Choosing moments to bound the energy of a six-site cluster with 10 bonds in the Hubbard model

The six sites have one orbital each, and the 10 bonds are 1–2–3–4–5–6, 1–4, 1–6, 2–4, 2–5 and 3–6. The Hamiltonian is H = −Σ tᵢⱼhᵢⱼ + U Σ nᵢ↑nᵢ↓, where hᵢⱼ = Σσ (c†ᵢσ cⱼσ + h.c.) hops along a bond. The hopping tᵢⱼ is 0.5 on 2–4, and 1 on the other bonds, with U = 8.

E₀ is the lowest energy of this finite lattice model with five electrons. Which of 10 families of constraints raise a lower bound on it most cheaply?

Bounds are rounded outwards (lower ones down, upper ones up), and in the table of candidates, shares between 1.5% and 2% are rounded down. Unless stated otherwise, gaps and percentages come from the printed numbers.

The one-electron levels are −3.181, −0.166, 0 (twice), 0.500 and 2.847, so five free electrons leave an open shell, with one in the two orbitals at 0, at a total of −6.69. With the interaction, the best determinant found, with Sᶻ = 3/2, gives E₀ ≤ −3.2844, and a Lanczos vector of spin 3/2 over 300 determinants gives E₀ ≤ −3.9012. Their difference, 0.6168, serves as the correlation energy.

A ground state chosen with total Sᶻ = ½ makes the matrix ⟨A†B⟩ positive semidefinite for A, B in any list of operators, and has ⟨A†(Σnᵢ − 5)⟩ = ⟨A†(Sᶻ − ½)⟩ = 0, so the least ⟨H⟩ under these conditions is a lower bound. The first list has 1, cᵢσ, nᵢ, nᵢ↑nᵢ↓, cᵢ↑cᵢ↓, the spins Sᵢ and their adjoints. Operators that lead to an impossible sector are set to annihilate the state. Averaging over the 12 permutations of the sites that preserve H leaves 68 unknown moments, and the bound is −6.5467. No state has the optimal moments found. They make site 6 empty, single and double with probabilities p₀ = 0.000, p₁ = 1.000 and p₂ = 0.000, for which Cauchy–Schwarz limits √(⟨h₁₆⟩² + ⟨h₃₆⟩² + ⟨h₅₆⟩²) to √(8p₁)(√p₀ + √p₂) = 0.00, yet they have √(0.682² + 0.682² + 0.682²) = 1.18.

At site 1 the equations of motion are
  [c₁↑, H] = −c₂↑ − c₄↑ − c₆↑ + 8n₁↓c₁↑,
  [n₁↓c₁↑, H] = 8n₁↓c₁↑ − (n₁↓c₂↑ − S⁻₁c₂↓ + c†₂↓c₁↑c₁↓) − (n₁↓c₄↑ − S⁻₁c₄↓ + c†₄↓c₁↑c₁↓) − (n₁↓c₆↑ − S⁻₁c₆↓ + c†₆↓c₁↑c₁↓).
They suggest some of these 10 candidates, each taken together with adjoints, spin-rotated images and i ↔ j:
- Hubbard operators: nᵢ↓cᵢ↑ on the 6 sites
- bond hops: c†ᵢσ cⱼσ′ on the 10 bonds
- bond pairs: cᵢσ cⱼσ′ on the 10 bonds
- spin-dressed electrons: Sᶻᵢcⱼ↑ + S⁻ᵢcⱼ↓ on the 10 bonds
- pair-dressed holes: c†ⱼ↓cᵢ↑cᵢ↓ on the 10 bonds
- electron triples: cᵢ↑cᵢ↓cⱼ↑ on the 10 bonds
- spin twists: Sᵢ×Sⱼ on the 10 bonds
- distant spin dressings: Sᶻᵢcₖ↑ + S⁻ᵢcₖ↓ on the 5 pairs i, k two bonds apart
- distant hops: c†ᵢσ cₖσ′ on the 5 pairs i, k two bonds apart
- four-site density matrices: ρ ⪰ 0 on the 15 connected sets of four

Each round tries every candidate left. The table gives the share of the remaining gap that it closes, and in brackets the moments that it adds. Of those that close at least 2% and a third of the round's largest share, the best per added moment is kept. A row ends when its family is kept, and too large means over 3500 moments. We stop after six rounds. Figures for sets whose bounds aren't printed use unrounded values.

candidate | round 1 | round 2 | round 3 | round 4 | round 5 | round 6
Hubbard operators | 56% (26)
bond hops | 25% (107) | 3% (97) | 6% (85) | 1% (57) | 17% (55)
bond pairs | 13% (62) | 1% (52) | 3% (52) | 0% (40) | 1% (24) | 3% (0)
spin-dressed electrons | 0% (94) | 65% (99) | 57% (132)
pair-dressed holes | 20% (75) | 3% (89) | 5% (120) | 5% (133) | 8% (127) | 5% (106)
electron triples | 0% (85) | 0.4% (73) | 0.3% (73) | 0.1% (63) | 1.6% (57) | 5% (42)
spin twists | 0% (23) | 0% (23) | <0.1% (23) | 0% (14) | <0.1% (23) | 0.3% (37)
distant spin dressings | 0% (41) | 56% (44)
distant hops | <0.1% (56) | 4% (50) | 4% (41) | 2% (26)
four-site density matrices | too large | too large | too large | too large | too large | too large

round | added | moments | largest block | seconds for the kept set | E₀ ≥ | gap/correlation energy
1 | Hubbard operators | 94 | 11 | 0.06 | −5.0559 | 187%
2 | distant spin dressings | 138 | 13 | 0.08 | −4.4120 | 83%
3 | spin-dressed electrons | 270 | 22 | 0.3 | −4.1193 | 35%
4 | distant hops | 296 | 22 | 0.3 | −4.1149 | 35%
5 | bond hops | 351 | 39 | 0.4 | −4.0793 | 29%
6 | bond pairs | 351 | 39 | 0.5 | −4.0736 | 28%

The spin-dressed electrons work together with the Hubbard operators: they raise the bound by under 0.001 in round 1, but by 0.746 in round 2. Once the Hubbard operators are in, the gain from bond hops falls from 0.655 to 0.040. Leaving one family out of the final set multiplies its gap by 3.4 (Hubbard operators), 1.60 (distant spin dressings), 1.72 (spin-dressed electrons), 1.18 (distant hops), 1.22 (bond hops) and 1.03 (bond pairs).

Here are some uncertified moments of the optima found, beside the symmetry-averaged trial state's. Spin correlations are left out where the energy needn't fix them yet.

moment | round 1 | round 2 | round 6 | trial state
⟨n₁⟩ | 0.875 | 0.831 | 0.881 | 0.890
⟨n₂⟩ | 0.740 | 0.821 | 0.742 | 0.736
⟨n₆⟩ | 0.895 | 0.864 | 0.872 | 0.860
⟨n₁↑n₁↓⟩ | 0.014 | 0.014 | 0.022 | 0.025
⟨n₂↑n₂↓⟩ | 0.018 | 0.024 | 0.020 | 0.020
⟨n₆↑n₆↓⟩ | 0.011 | 0.010 | 0.012 | 0.008
⟨h₁₂⟩ | 0.608 | 0.596 | 0.545 | 0.547
⟨h₁₆⟩ | 0.590 | 0.455 | 0.444 | 0.366
⟨h₂₄⟩ | 0.716 | 0.519 | 0.834 | 0.986
⟨S₁·S₂⟩ | – | – | −0.112 | −0.079
⟨S₁·S₆⟩ | – | – | −0.053 | 0.124
⟨S₂·S₄⟩ | – | – | −0.255 | −0.348

With the multipliers checked in interval arithmetic, the families kept give −4.0736 ≤ E₀ ≤ −3.9012. For other values of U, here is the bracket with the first list and Hubbard operators, and the share of it that one more family closes. Families that would need 1800 moments or more in the original model are left out.

U | −8 | −2 | 1 | 2 | 4 | 16
E₀ ≤ | −19.707 | −9.343 | −5.941 | −5.460 | −4.738 | −3.375
E₀ ≥ | −21.026 | −9.945 | −6.209 | −5.948 | −5.540 | −4.565
bond hops | 2% | 6% | 0.3% | 1% | 2% | 1%
bond pairs | 0% | 0% | 0% | 0% | 0.3% | 0%
spin-dressed electrons | 7% | 10% | 80% | 80% | 73% | 64%
pair-dressed holes | 14% | 20% | 3% | 3% | 2% | 3%
electron triples | 0% | 0% | 0% | 0% | 0% | 4%
spin twists | 0% | 0% | 0% | 0% | 0% | 0%
distant spin dressings | 11% | 25% | 73% | 72% | 65% | 50%
distant hops | 9% | 13% | 1% | 1% | 1% | 5%